A particle in a polyiamond of 26 triangles

·· ·· ·· ·· ·· ·· ·· ▼A ▲B
·· ·· ·· ▲C ▼D ▲E ▼F ▲G ▼H
▲I ▼J ▲K ▼L ▲M ▼N ▲O ▼P ▲Q
▼R ▲S ▼T ▲U ▼V ▲W ▼X ▲Y ··
·· ·· ·· ·· ·· ·· ·· ▼Z ··

These equilateral triangles of side 1 are joined along their common edges. Bound the lowest eigenvalue λ₁ of the continuum −∇² with hard walls. How fast do the bounds converge?

Bounds are rounded outwards (lower ones down, upper ones up), and the tabulated levels μ are rounded down. Gaps and errors come from the printed numbers.

The area is 13√3/2, so Faber–Krahn gives λ₁ ≥ 1.613. Along the three lattice directions, chord lengths ℓ are at most (5, 4, 4) in O; (4, 4, 4) in X; (5, 4, 3) in N. Each chord costs at least π²/ℓ², |∇ψ|² is 2/3 of the three squared derivatives' sum, and no triangle, listed or not, has a smaller Σ1/ℓ² than the first, so λ₁ ≥ (2π²/3)(1/25 + 1/16 + 1/16) ≥ 1.085.

Crouzeix–Raviart functions are linear on each triangle and match only at edge midpoints. Their lowest level μ obeys μu = 16u − 4s, where s sums u over the other edges of an edge's two triangles. By Collatz–Wielandt, the largest s/u for any positive u on the 30 inner edges bounds μ from below:

edge | u | s | s/u ≤
AB | 3 | 9 | 3.000
BH | 9 | 3 + 26 = 29 | 3.223
CD | 26 | 46 + 42 = 88 | 3.385
CL | 46 | 26 + 57 + 77 = 160 | 3.479
DE | 42 | 26 + 44 + 76 = 146 | 3.477
EF | 44 | 42 + 76 + 34 = 152 | 3.455
EN | 76 | 42 + 44 + 90 + 86 = 262 | 3.448
FG | 34 | 44 + 26 + 46 = 116 | 3.412
GH | 26 | 9 + 34 + 46 = 89 | 3.424
GP | 46 | 34 + 26 + 67 + 33 = 160 | 3.479
IJ | 11 | 6 + 32 = 38 | 3.455
IR | 6 | 11 + 9 = 20 | 3.334
JK | 32 | 11 + 57 + 42 = 110 | 3.438
KL | 57 | 46 + 32 + 42 + 77 = 197 | 3.457
KT | 42 | 32 + 57 + 24 + 32 = 145 | 3.453
LM | 77 | 46 + 57 + 90 + 74 = 267 | 3.468
MN | 90 | 76 + 77 + 74 + 86 = 313 | 3.478
MV | 74 | 77 + 90 + 44 + 46 = 257 | 3.473
NO | 86 | 76 + 90 + 67 + 66 = 299 | 3.477
OP | 67 | 46 + 86 + 66 + 33 = 231 | 3.448
OX | 66 | 86 + 67 + 42 + 34 = 229 | 3.470
PQ | 33 | 46 + 67 = 113 | 3.425
RS | 9 | 6 + 24 = 30 | 3.334
ST | 24 | 42 + 9 + 32 = 83 | 3.459
TU | 32 | 42 + 24 + 44 = 110 | 3.438
UV | 44 | 74 + 32 + 46 = 152 | 3.455
VW | 46 | 74 + 44 + 42 = 160 | 3.479
WX | 42 | 66 + 46 + 34 = 146 | 3.477
XY | 34 | 66 + 42 + 10 = 118 | 3.471
YZ | 10 | 34 | 3.400

So μ ≥ 16 − 4×80/23 = 48/23, from CL, GP and VW. Liu's bound 1/λ₁ ≤ 1/μ + (0.1893h)² allows for what such functions miss on triangles of side h. With h = 1 it gives λ₁ ≥ 1.941. From above, take a continuous piecewise linear ψ with these values on the lattice with h = 1/2, where dots lie on the wall:

                             ·   ·   ·
                               ·   0   ·
                 ·   ·   ·   ·   ·   1   ·
               ·   7  10   9   6   3   ·
     ·   ·   ·  10  16  17  13   7   ·
   ·   3   6  11  18  20  17  10   3   ·
 ·   2   5  10  15  17  17  11   ·   ·   ·
   ·   2   5   8  10  10   8   4   ·
     ·   ·   ·   ·   ·   ·   ·   1   ·
                               ·   ·
                                 ·

With Σψ² = 3854 and Σψψ′ = 9785 over neighbouring pairs, λ₁ ≤ 32(11562 − 9785)/(11562 + 9785) ≤ 2.664. On finer meshes, the same two methods give:

h | edges | μ | lower | upper | gap/upper | time
1/2 | 138 | 2.3482 | 2.2998 | 2.6515 | 13% | 10 ms
1/4 | 588 | 2.4218 | 2.4087 | 2.5246 | 4.6% | 20 ms
1/8 | 2424 | 2.44863259 | 2.44528 | 2.48549 | 1.6% | 50 ms
1/16 | 9840 | 2.458649 | 2.45780 | 2.47252 | 0.60% | 0.6 s (also bounding λ₂ to λ₅)

Given λ₂ ≥ 4.58 from the last mesh, Lehmann–Goerisch with 2481 quartic functions narrows this to 2.465056 ≤ λ₁ ≤ 2.465119.

Against λ₁ ≈ 2.46509, halving h divides the lower bound's error by 2.93, 2.85 and 2.72 in turn, and the upper bound's by 3.13, 2.92 and 2.75. The widest corners are 300°, where ψ grows as r^(3/5), so the factor should tend to 2^(6/5) = 2.30 rather than 4.